14 + 3 + 2 unequal charges on the sphere S² with the Yukawa repulsion exp(−2r)/r

19 classical particles lie on the unit sphere in ℝ³: 14 of kind A with charge q = 1, 3 of kind B with charge q = 3 and 2 of kind C with charge q = 4. A pair at chord distance r has the energy qq′ times exp(−2r)/r. Enclose the lowest total energy E₀.

Bounds are rounded outwards (lower ones down, upper ones up). Unless stated otherwise, gaps come from the printed bounds.

Write exp(−2r)/r as f(t), with t = x·y = 1 − r²/2. The zonal polynomials of S² are P₁ = t, P₂ = (3t² − 1)/2, P₃ = (5t³ − 3t)/2, P₄ = (35t⁴ − 30t² + 3)/8, … By the addition theorem, Σ_ij z_i z_j P_k(t_ij) ≥ 0 for any weights z.

First take z = q. Then any h = Σ c_k P_k ≤ f with c₁, c₂, … ≥ 0 gives E₀ ≥ [961c₀ − 73h(1)]/2, as Σq = 31 and Σq² = 73. That is the Delsarte–Yudin problem for M = 961/73 ≈ 13.164 equal particles. If their low multipoles vanished, a particle's partners would have Σ t^j = M⟨t^j⟩ − 1, with the uniform average ⟨t^j⟩, that is −1, 3.3881, −1, 1.6329, −1, 0.8806, … The best h of degree m touches f at the nodes t of their Gauss or Radau rule, with weights w, and proves 36.5 Σ w f. The table uses the unrounded t and w.
m | t (w) | f(t) | lower bound
1 | −0.082 (12.16) | 0.03585 | 15.9
2 | −1 (2.97), 0.214 (9.2) | 0.009158, 0.06496 | 22.7
3 | −0.631 (5.77), 0.413 (6.4) | 0.01494, 0.1057 | 27.81
4 | −1 (1.18), −0.416 (5.69), 0.481 (5.29) | 0.009158, 0.02053, 0.1279 | 29.37
5 | −0.889 (2.04), −0.327 (5.11), 0.496 (5.01) | 0.01055, 0.02360, 0.1336 | 29.62

A single h touches f at the same t for all pairs, whatever their charges. Instead give pairs of the kinds a and b their own h_ab = c_ab + Σ G_k[a, b] P_k ≤ f. If the matrices G_k are positive semidefinite, each multipole term T_k = ½ Σ_ij q_i q_j G_k[a_i, a_j] P_k(t_ij) is nonnegative, and E is a constant plus Σ_pairs qq′(f − h_ab) + Σ T_k. A certificate of degree 3, checked in interval arithmetic, is
h_AA = 0.09446 + 0.1982 P₁ + 0.1559 P₂ + 0.0937 P₃
h_AB = 0.09037 + 0.1657 P₁ + 0.1187 P₂ + 0.0552 P₃
h_AC = 0.08745 + 0.1536 P₁ + 0.1049 P₂ + 0.0445 P₃
h_BB = 0.08312 + 0.1387 P₁ + 0.0904 P₂ + 0.0326 P₃
h_BC = 0.07962 + 0.1285 P₁ + 0.0799 P₂ + 0.0262 P₃
h_CC = 0.07617 + 0.1191 P₁ + 0.0707 P₂ + 0.0212 P₃
The G_k pass an exact positivity test, with determinants 6.7×10⁻¹⁰, 2.8×10⁻¹⁰, 4.8×10⁻¹⁰. The constant is qq′c_ab for each pair, less ½q² Σ_k G_k[a, a] for each particle:
E₀ ≥ 91 × 0.09446 + 126 × 0.09037 + 112 × 0.08745 + 27 × 0.08312 + 72 × 0.07962 + 16 × 0.07617 − 7 × 0.4478 − 13.5 × 0.2617 − 16 × 0.211 = 28.92893.

Semidefinite programs give the best certificates. The middle columns are the dual optimum's nearest shell with at least 0.05 partners, as t (partners), and are uncertified.
degree | A around A | A around B | A around C | B around B | B around C | C around C | lower bound | seconds
1 | 0.004 (13) | −0.061 (14) | −0.092 (14) | −0.13 (2) | −0.163 (3) | −0.196 (1) | 16.0 | 0.1
2 | 0.333 (10.39) | 0.241 (10.66) | 0.198 (9.05) | 0.14 (0.94) | 0.092 (3) | 0.042 (0.75) | 23.24 | 0.1
3 | 0.564 (7.1) | 0.446 (6.3) | 0.387 (7.52) | 0.311 (1.97) | 0.246 (1.21) | 0.177 (1) | 28.94 | 0.2
5 | 0.724 (4.1) | 0.555 (4.6) | 0.467 (6.89) | 0.361 (1.77) | 0.265 (1.09) | 0.166 (0.61) | 32.358 | 0.3
7 | 0.742 (2.84) | 0.582 (5.66) | 0.53 (6.65) | 0.365 (0.81) | 0.306 (0.58) | −0.364 (1) | 32.912 | 0.5
12 | 0.737 (2.7) | 0.593 (5.55) | 0.537 (7.04) | 0.403 (0.9) | −0.242 (2.93) | −0.3 (0.72) | 32.9741 | 1.1
20 | 0.737 (2.69) | 0.593 (5.55) | 0.537 (7.05) | 0.403 (0.91) | −0.243 (2.93) | −0.3 (0.72) | 32.9742 | 1.9

The best of 800 numerical descents (point group Cs) has its nearest pairs in these ranges (up to four in a row).
pairs | t (partners) | energy of all such pairs
A around A | 0.78 to 0.7 (2.86), 0.27 to 0.1 (3.14), −0.09 (0.29), −0.19 to −0.36 (2.86) | 8.8676
A around B | 0.63 to 0.54 (5.67), 0.11 to 0.1 (1.33), 0.03 to 0.01 (1.33), −0.06 (0.67) | 11.3717
A around C | 0.59 to 0.53 (5), 0.4 (1), −0.02 to −0.07 (2.5), −0.19 (1) | 8.5917
B around B | −0.21 (1.33), −0.73 (0.67) | 0.6350
B around C | 0.35 (1), −0.24 to −0.28 (2) | 3.4306
C around C | −0.87 (1) | 0.1741
So 32.9742 ≤ E₀ ≤ 33.0707. Relative to the upper bound, the gap is 10% with a single h of degree 5, and with matrices 52% at degree 1, 30% at 2, 12% at 3, 2.2% at 5, 0.48% at 7, 0.29% at 12 and 0.29% at 20.

From unrounded values, the last gap comes from f − h on AC pairs (18%), f − h on AB pairs (16%), f − h on AA pairs (12%), T₆ (11%) and other terms, each no larger (43% in all). In the degree-20 certificate, the top eigenvectors of G₁, G₂, …, times the charges, weight a C 2.8, 2.31, 1.68, 0.97, 0.19, −0.63, −1.45 times as much as an A, against the charge ratio 4.